Density-matrix bounds for silylsilylene (H₃SiSiH) as the Si1–Si2 bond stretches, (6e, 6o)

The model geometry is Cs, with these bond lengths in Å: Si1–Si2 2.40; Si1–H1 1.53; Si2–H2, Si2–H4 1.50; Si2–H3 1.49. Angles: H3–Si2–Si1 119°, H2–Si2–Si1 108°, H1–Si1–Si2 93°. Dihedrals: H2–Si2–Si1–H1 −123°, H3–Si2–Si1–H1 0°. From there Si1–Si2 is set to r = 2.4, 2.9, 3.5, 4.1, 4.8 and 6 Å, the pieces moving rigidly. At each point H is the Coulomb Hamiltonian of 6 electrons in the 6 natural orbitals of a ¹A′ CASSCF/cc-pVDZ solution, with 13 inner orbitals (10 a′, 3 a″) kept full. This finite model is defined by its integrals in double precision, and its lower bounds say nothing about the continuum.

Orbitals at 2.4 Å (Cs labels; main atomic weights):
1 (a′): σ(Si1–Si2); Si1 3p 33%, Si2 3p 31%, Si2 3s 16%
2 (a′): σ(Si2–H3); H3 1s 53%, Si2 3p 37%
3 (a′): on Si1; Si1 3s 53%, Si1 3p 43%
4 (a″): Si1 3p
5 (a′): σ*(Si1–Si2, Si2–H3); Si1 3p 31%, Si2 3s 23%, Si2 3p 19%
6 (a′): σ*(Si1–Si2, Si2–H3); Si2 3p 40%, H3 1s 24%, non-valence 17%

E(r) is H's lowest singlet eigenvalue, in millihartree (mEh) from −580.113 hartree. The correlation energy will mean its depth below the restricted Hartree–Fock solution of H that is reached from Φ, the closed-shell determinant of these orbitals with most weight in that state. How do the lower bounds hold up along this path, and do MP2 or coupled cluster fall below them?

Energy bounds are rounded outwards (lower ones down, upper ones up), and MP2, CCSD and CCSD(T) energies towards E. The bounds' gaps, and the percentages that follow, come from the printed numbers, and are rounded up where marked ≤.

⟨H⟩ is linear in the one- and two-electron density matrices (the moments), so its minimum under conditions that every state obeys is a lower bound, here certified in interval arithmetic. The minimizing moments are called the optimum. With annihilators a, occupations n = a†a and their total N, ⟨B†B⟩ ≥ 0 for any linear combination B of monomials aa (D), a†a† (Q) or a†a (G). For aaa (T1) or a†aa (T2), the three-electron terms cancel in ⟨B†B + BB†⟩ ≥ 0. The moments are spin-invariant, and obey the sum rules ⟨X(N − 6)⟩ = ⟨XS_z⟩ = 0 for X = 1 or a†a.

Full CI gives the trial state Ψ (¹A′), which is numerically exact, so the gaps below are the lower bounds' own slack.
r | natural occupations | weight of Φ | correlation energy | E ≤
2.4 Å | 1.99 1.98 1.91 0.08 0.03 0.02 | 0.94 | 44.5 | −44.956
2.9 Å | 1.98 1.95 1.91 0.07 0.06 0.02 | 0.92 | 52.0 | −30.173
3.5 Å | 1.98 1.93 1.80 0.19 0.07 0.02 | 0.86 | 67.5 | 2.915
4.1 Å | 1.98 1.93 1.57 0.43 0.07 0.02 | 0.75 | 92.0 | 23.337
4.8 Å | 1.98 1.94 1.29 0.71 0.06 0.02 | 0.62 | 124 | 31.910
6 Å | 1.98 1.94 1.07 0.93 0.06 0.02 | 0.51 | 162 | 34.315

Lower bounds, with each gap as a share of the correlation energy:
r | DQ | DQG | DQG+T1 | DQG+T1+T2
2.4 Å | −123.3 (176%) | −47.30 (5.3%) | −45.318 (0.81%) | −44.965 (0.020%)
2.9 Å | −286 (492%) | −32.029 (3.6%) | −30.424 (0.48%) | −30.181 (0.015%)
3.5 Å | −426 (635%) | 1.143 (2.6%) | 2.700 (0.32%) | 2.909 (0.0089%)
4.1 Å | −519 (589%) | 21.839 (1.6%) | 23.158 (0.19%) | 23.333 (0.0043%)
4.8 Å | −602 (511%) | 30.541 (1.1%) | 31.792 (0.095%) | 31.907 (0.0024%)
6 Å | −709 (459%) | 32.597 (1.1%) | 34.286 (0.018%) | 34.314 (≤ 0.00062%)
mean seconds | 0.04 | 0.09 | 0.2 | 0.8

Next is the DQG optimum, uncertified. An eigenvalue is the least value of a condition's mean square over B with coefficients of norm 1 (– if above −10⁻⁵).
r | DQG gap | largest difference from Ψ's occupations | T1 eigenvalue | T2 eigenvalue | gap closed by T1
2.4 Å | 2.344 | 0.0071 | −0.0060 | −0.010 | 85%
2.9 Å | 1.856 | 0.0065 | −0.0054 | −0.010 | 86%
3.5 Å | 1.772 | 0.0072 | −0.0062 | −0.011 | 88%
4.1 Å | 1.498 | 0.0062 | −0.0078 | −0.011 | 88%
4.8 Å | 1.369 | 0.014 | −0.017 | −0.023 | 91%
6 Å | 1.718 | 0.016 | −0.019 | −0.027 | 98%

At 2.4 Å, where the DQG gap is largest in mEh, Ψ has the leading weights |222000⟩ 0.940, |220200⟩ 0.037, |202011⟩ 0.0037 (digits are occupations of that point's natural orbitals, in order). The DQG optimum violates T2, for example on orbitals 1 [σ(Si1–Si2)], 3 [on Si1] and 4 [Si1 3p]. Take B₁ = a†₄↓a₃↑a₁↑, B₂ = a†₃↓a₄↑a₁↑ and B₃ = a†₁↓a₄↑a₃↑ (braces are anticommutators).
rounded mean of | Ψ | DQG
{B₁†, B₁} = n₁↑n₃↑(1−n₄↓) + (1−n₁↑)(1−n₃↑)n₄↓ = n₄↓ + n₁↑n₃↑ − n₁↑n₄↓ − n₃↑n₄↓ | 0.9494 | 0.9524
{B₂†, B₂} = n₁↑(1−n₃↓)n₄↑ + (1−n₁↑)n₃↓(1−n₄↑) | 0.0435 | 0.0414
{B₃†, B₃} = (1−n₁↓)n₃↑n₄↑ + n₁↓(1−n₃↑)(1−n₄↑) | 0.0048 | 0.0022
{B₁†, B₂} = −[n₁↑ + (1−n₁↑)]a†₃↑a†₃↓a₄↓a₄↑ = −a†₃↑a†₃↓a₄↓a₄↑ | 0.1904 | 0.1947
{B₁†, B₃} = [n₃↑ + (1−n₃↑)]a†₁↑a†₁↓a₄↓a₄↑ = a†₁↑a†₁↓a₄↓a₄↑ | −0.0082 | −0.0131
{B₂†, B₃} = −[n₄↑ + (1−n₄↑)]a†₁↑a†₁↓a₃↓a₃↑ = −a†₁↑a†₁↓a₃↓a₃↑ | −0.0062 | −0.0081
For B = B₁ − 5B₂ − 5B₃, the last column gives ⟨B†B + BB†⟩ = 0.9524 + 25×0.0414 + 25×0.0022 − 10×0.1947 + 10×0.0131 − 50×0.0081 = −0.1786, against 0.0249 in Ψ. Alone, this 3×3 block gives E ≥ −47.03, closing 12% of the gap.

That optimum also violates T1, for example on orbitals 1 [σ(Si1–Si2)] and 5, 6 [σ*(Si1–Si2, Si2–H3)]. For B = a₆↑a₅↑a₁↑, {B†, B} = n₁↑n₅↑n₆↑ + (1−n₁↑)(1−n₅↑)(1−n₆↑) = 1 − n₁↑ − n₅↑ − n₆↑ + n₁↑n₅↑ + n₁↑n₆↑ + n₅↑n₆↑ has the mean 0.0005 in Ψ, but −0.0012 in that optimum. Alone, this inequality gives E ≥ −47.27, closing 1.3% of the gap.

At 6 Å, Ψ has the leading weights |222000⟩ 0.511, |220200⟩ 0.447, |202020⟩ 0.017. The DQG optimum violates T2, for example on orbitals 2 [on Si1], 3 [σ(Si1–Si2)] and 4 [σ*(Si1–Si2)]. Take B₁ = a†₂↓a₄↑a₂↑ and B₂ = a†₂↓a₃↑a₂↑.
rounded mean of | Ψ | DQG
{B₁†, B₁} = n₂↑(1−n₂↓)n₄↑ + (1−n₂↑)n₂↓(1−n₄↑) = n₂↓ − n₂↑n₂↓ + n₂↑n₄↑ − n₂↓n₄↑ | 0.000 | 0.000
{B₂†, B₂} = n₂↑(1−n₂↓)n₃↑ + (1−n₂↑)n₂↓(1−n₃↑) | 0.000 | 0.000
{B₁†, B₂} = [n₂↑(1−n₂↓) − (1−n₂↑)n₂↓]a†₄↑a₃↑ = (n₂↑ − n₂↓)a†₄↑a₃↑ | 0.000 | −0.012
In the last column B₁ has a mean square of about zero, which by Cauchy–Schwarz leaves no room for such a cross term. For B = B₁ + B₂, ⟨B†B + BB†⟩ = 0.000 + 0.000 − 2×0.012 = −0.024, against 0.000 in Ψ. Alone, this 2×2 block, the better of two tried, gives E ≥ 33.773, closing 68% of the gap.

MP2, CCSD (iterated from the CISD amplitudes) and CCSD(T) are floating-point values for the same H, on the restricted Hartree–Fock solution that Φ relaxes to. A value below a lower bound is marked with the first rung that shows it. Unmarked values lie above E.
r | HOMO–LUMO gap (hartree) | MP2 | CCSD | CCSD(T)
2.4 Å | 0.46 | −26.4 | −44.862 | −44.904
2.9 Å | 0.43 | −7.5 | −30.035 | −30.098
3.5 Å | 0.33 | 34.6 | 3.15 | 3.030
4.1 Å | 0.24 | 69.0 | 23.73 | 23.445
4.8 Å | 0.17 | 91.3 | 32.52 | 31.892 < DQG+T1+T2
6 Å | 0.11 | 89.0 | 35.16 | 34.01 < DQG+T1
CCSD(T) is below this H's exact energy at 4.8 Å and 6 Å, at 6 Å by at least 34.314 − 34.01 = 0.304 mEh (0.19% of the correlation energy).

One point's lower bound and another's upper bound enclose E(6 Å) − E(2.4 Å), which the trial energies put at 79.271.
conditions | at least | at most | width over that
DQG | 32.597 − (−44.956) = 77.553 | 34.315 − (−47.30) = 81.615 | 5.1%
DQG+T1 | 34.286 − (−44.956) = 79.242 | 34.315 − (−45.318) = 79.633 | 0.49%
DQG+T1+T2 | 34.314 − (−44.956) = 79.27 | 34.315 − (−44.965) = 79.28 | 0.013%
DQG proves that 2.4 Å is the lowest of these points in this orbital space, whereas DQ cannot rule out 2.9 Å, 3.5 Å, 4.1 Å, 4.8 Å or 6 Å.